When does the tail 1/r³ − 1/r⁴ outside a hard core first bind in the s wave? Pointwise and averaged bounds

Take H = −∇² − g v(r) (ħ = 1, mass ½) in the continuum in three dimensions, with v(r) = 1/r³ − 1/r⁴ outside a hard core at r = 1, where the wavefunction vanishes. Bound states with ℓ = 0 appear at g = g₁, g₂, …. Write the radial function at zero energy as f/r, and bound g₁ by iterating from f₀ = 1 − 1/r². Compare the start 1 − 1/r⁴, and the case of ℓ = 1.

Bounds are rounded outwards (lower ones down, upper ones up), and Temple's parameter ρ is rounded down. Errors and gaps come from the printed numbers.

Let h = Gf be the bounded solution of −h″ = v f with h(1) = 0. G has a positive kernel and eigenvalues 1/gⱼ, so g₁ lies between the extremes of f/Gf for any positive f (Collatz–Wielandt). Put fₙ₊₁ = Gfₙ.

v f₀ = 1/r³ − 1/r⁴ − 1/r⁵ + 1/r⁶
f₁ = 3/10 − 1/(2r) + 1/(6r²) + 1/(12r³) − 1/(20r⁴)
f₀/f₁ has its minimum 1/(3/10) = 10/3 ≈ 3.3333 at r = ∞, and has its maximum, from the slopes, 2/(7/60) = 120/7 ≈ 17.143 at r = 1. Indeed f₀ − (10/3)f₁ = z(1 − z)(30 + 2z − 3z²)/18 ≥ 0, with z = 1/r.
v f₁ = 3/(10r³) − 4/(5r⁴) + 2/(3r⁵) − 1/(12r⁶) − 2/(15r⁷) + 1/(20r⁸)
f₂ = 1633/25200 − 3/(20r) + 2/(15r²) − 1/(18r³) + 1/(240r⁴) + 1/(225r⁵) − 1/(840r⁶)
f₁/f₂ has its minimum (3/10)/(1633/25200) = 7560/1633 ≈ 4.6295 at r = ∞, and has its maximum, from the slopes, (7/60)/(23/1260) = 147/23 ≈ 6.3913 at r = 1.
v f₂ = 1633/(25200r³) − 5413/(25200r⁴) + 17/(60r⁵) − 17/(90r⁶) + 43/(720r⁷) + 1/(3600r⁸) − 71/(12600r⁹) + 1/(840r¹⁰)
f₃ = 13421/1058400 − 1633/(50400r) + 5413/(151200r²) − 17/(720r³) + 17/(1800r⁴) − 43/(21600r⁵) − 1/(151200r⁶) + 71/(705600r⁷) − 1/(60480r⁸)
f₂/f₃ has its minimum (1633/25200)/(13421/1058400) = 68586/13421 ≈ 5.1103 at r = ∞, and has its maximum, from the slopes, (23/1260)/(991/302400) = 5520/991 ≈ 5.5701 at r = 1. Then f₄ is found in the same way, but not written out.

G is symmetric, so aᵢ₊ⱼ = ∫₁^∞ v fᵢ fⱼ dr depends only on i + j, and each aₖ/aₖ₊₁ is a Rayleigh quotient above g₁.
a₀ = 1/2 − 1/3 − 1/2 + 2/5 + 1/6 − 1/7 = 19/210 ≈ 0.09047619
a₁ = 3/20 − 4/15 + 11/120 + 43/300 − 2/15 + 2/105 + 1/60 − 1/180 = 191/12600 ≈ 0.01515873, a₀/a₁ = 1140/191 ≈ 5.968586
a₂ = 39319/14256000 ≈ 0.002758067, a₁/a₂ = 1512720/275233 ≈ 5.496143
a₃ ≈ 0.0005121083, a₂/a₃ = 75138609/13951478 ≈ 5.385710
a₄ ≈ 0.00009560145, a₃/a₄ ≈ 5.356700

Temple's inequality needs a number ρ ≤ g₂. Here Tr G = ∫₁^∞ r v (1 − 1/r) dr = 1/3 ≈ 0.33333, so g₁ ≤ a₁/a₂ ≤ 5.497 gives g₂ ≥ 1/(1/3 − 1/5.497) ≥ 6.6. Likewise Tr G² = 7/180 ≈ 0.038889 gives g₂ ≥ 13.1. With ρ = 13.1, g₁ ≥ (ρaₖ₊₁ − aₖ)/(ρaₖ₊₂ − aₖ₊₁) if the numerator is positive, and k = 0 gives about 0.108103/0.0209719. The row for fₙ gives the extremes of fₙ₋₁/fₙ, and then Temple's lower and Rayleigh's upper bound from the unrounded moments up to a₂ₙ, each pair with its relative gap.

iterate | least ratio | greatest | gap/g₁ | Temple | Rayleigh | gap/g₁
f₁ | 3.33 | 17.2 | 259% | 5.15 | 5.50 | 6.5%
f₂ | 4.62 | 6.40 | 33% | 5.3366 | 5.357 | 0.38%
f₃ | 5.11 | 5.58 | 8.8% | 5.34491 | 5.34647 | 0.029%
f₄ | 5.272 | 5.404 | 2.5% | 5.345523 | 5.345649 | 0.0024%

A validated node count gives 5.3455755 < g₁ < 5.3455756, and g₂ ≈ 18.69. Measured from the middle of that interval, the last step divided the least ratio's error by 3.2 and Rayleigh's by 12. Knowing g₂ ≥ 18.6 would raise Temple's bound at f₂ to 5.34496, and cut its error from 0.17% to 0.012%.

Starting instead from f₀ = 1 − 1/r⁴:
v f₀ = 1/r³ − 1/r⁴ − 1/r⁷ + 1/r⁸
f₁ = 34/105 − 1/(2r) + 1/(6r²) + 1/(30r⁵) − 1/(42r⁶)
f₀/f₁ has its minimum 1/(34/105) = 105/34 ≈ 3.0882 at r = ∞, and has its maximum, from the slopes, 4/(1/7) = 28 at r = 1. Indeed f₀ − (105/34)f₁ = z(1 − z)(105 + 70z + 70z² + 2z³ − 5z⁴)/68 ≥ 0, with z = 1/r.
v f₁ = 34/(105r³) − 173/(210r⁴) + 2/(3r⁵) − 1/(6r⁶) + 1/(30r⁸) − 2/(35r⁹) + 1/(42r¹⁰)
f₂ = 7613/105840 − 17/(105r) + 173/(1260r²) − 1/(18r³) + 1/(120r⁴) − 1/(1260r⁶) + 1/(980r⁷) − 1/(3024r⁸)
f₁/f₂ has its minimum (34/105)/(7613/105840) = 34272/7613 ≈ 4.5018 at r = ∞, and has its maximum, from the slopes, (1/7)/(79/3780) = 540/79 ≈ 6.8354 at r = 1. Indeed f₁ − (34272/7613)f₂ = z(1 − z)(365883 − 355838z + 44002z² − 15974z³ + 37317z⁴ + 4964z⁵ − 2380z⁶)/1598730 ≥ 0, with z = 1/r.
a₀ = 1/2 − 1/3 − 1/3 + 2/7 + 1/10 − 1/11 = 148/1155 ≈ 0.1281385
a₁ = 37277/1891890 ≈ 0.01970358, a₀/a₁ = 242424/37277 ≈ 6.503313
a₂ = 621421/176576400 ≈ 0.003519276, a₁/a₂ = 10437560/1864263 ≈ 5.598759
So a₁/a₂ gives g₁ ≤ 5.60, an error of 4.8% instead of 2.9%, and f₁/f₂ lies between 4.50 and 6.84, a gap of 44% instead of 33%.

For ℓ = 1, the radial function is f/r², −h″ + 2h′/r = v f with h(1) = 0, and aᵢ₊ⱼ = ∫₁^∞ v fᵢ fⱼ dr/r². From f₀ = 1 − 1/r²:
v f₀ = 1/r³ − 1/r⁴ − 1/r⁵ + 1/r⁶
f₁ = 41/315 − 1/(4r) + 1/(10r²) + 1/(18r³) − 1/(28r⁴)
f₀/f₁ has its minimum 1/(41/315) = 315/41 ≈ 7.6829 at r = ∞, and has its maximum, from the slopes, 2/(11/420) = 840/11 ≈ 76.364 at r = 1. Indeed f₀ − (315/41)f₁ = 5z(1 − z)(63 + 5z − 9z²)/164 ≥ 0, with z = 1/r.
v f₁ = 41/(315r³) − 479/(1260r⁴) + 7/(20r⁵) − 2/(45r⁶) − 23/(252r⁷) + 1/(28r⁸)
f₂ = 1627/151200 − 41/(1260r) + 479/(12600r²) − 7/(360r³) + 1/(630r⁴) + 23/(10080r⁵) − 1/(1512r⁶)
f₁/f₂ has its minimum (41/315)/(1627/151200) = 19680/1627 ≈ 12.096 at r = ∞, and has its maximum, from the slopes, (11/420)/(53/50400) = 1320/53 ≈ 24.906 at r = 1.
a₀ = 1/4 − 1/5 − 1/3 + 2/7 + 1/8 − 1/9 = 41/2520 ≈ 0.01626984
a₁ = 41/1260 − 479/6300 + 277/7560 + 47/980 − 139/2520 + 101/11340 + 23/2520 − 1/308 = 6421/8731800 ≈ 0.0007353581, a₀/a₁ = 142065/6421 ≈ 22.12506
a₂ = 173053/4540536000 ≈ 0.00003811290, a₁/a₂ = 3338920/173053 ≈ 19.29420
a₃ ≈ 2.075909×10⁻⁶, a₂/a₃ ≈ 18.35962
a₄ ≈ 1.153350×10⁻⁷, a₃/a₄ ≈ 17.99895
Tr G² = 107/25200 ≈ 0.0042460 and g₁ ≤ a₁/a₂ ≤ 19.3 allow ρ = 25.3. Temple's quotient at f₂ is about 0.0000144076/(8.42067×10⁻⁷), so the moments give 17.10 ≤ g₁ ≤ 18.00, while f₁/f₂ lies between 12.0 and 25.0. These gaps are 5.1% and 73% of the node count's g₁ ≈ 17.73.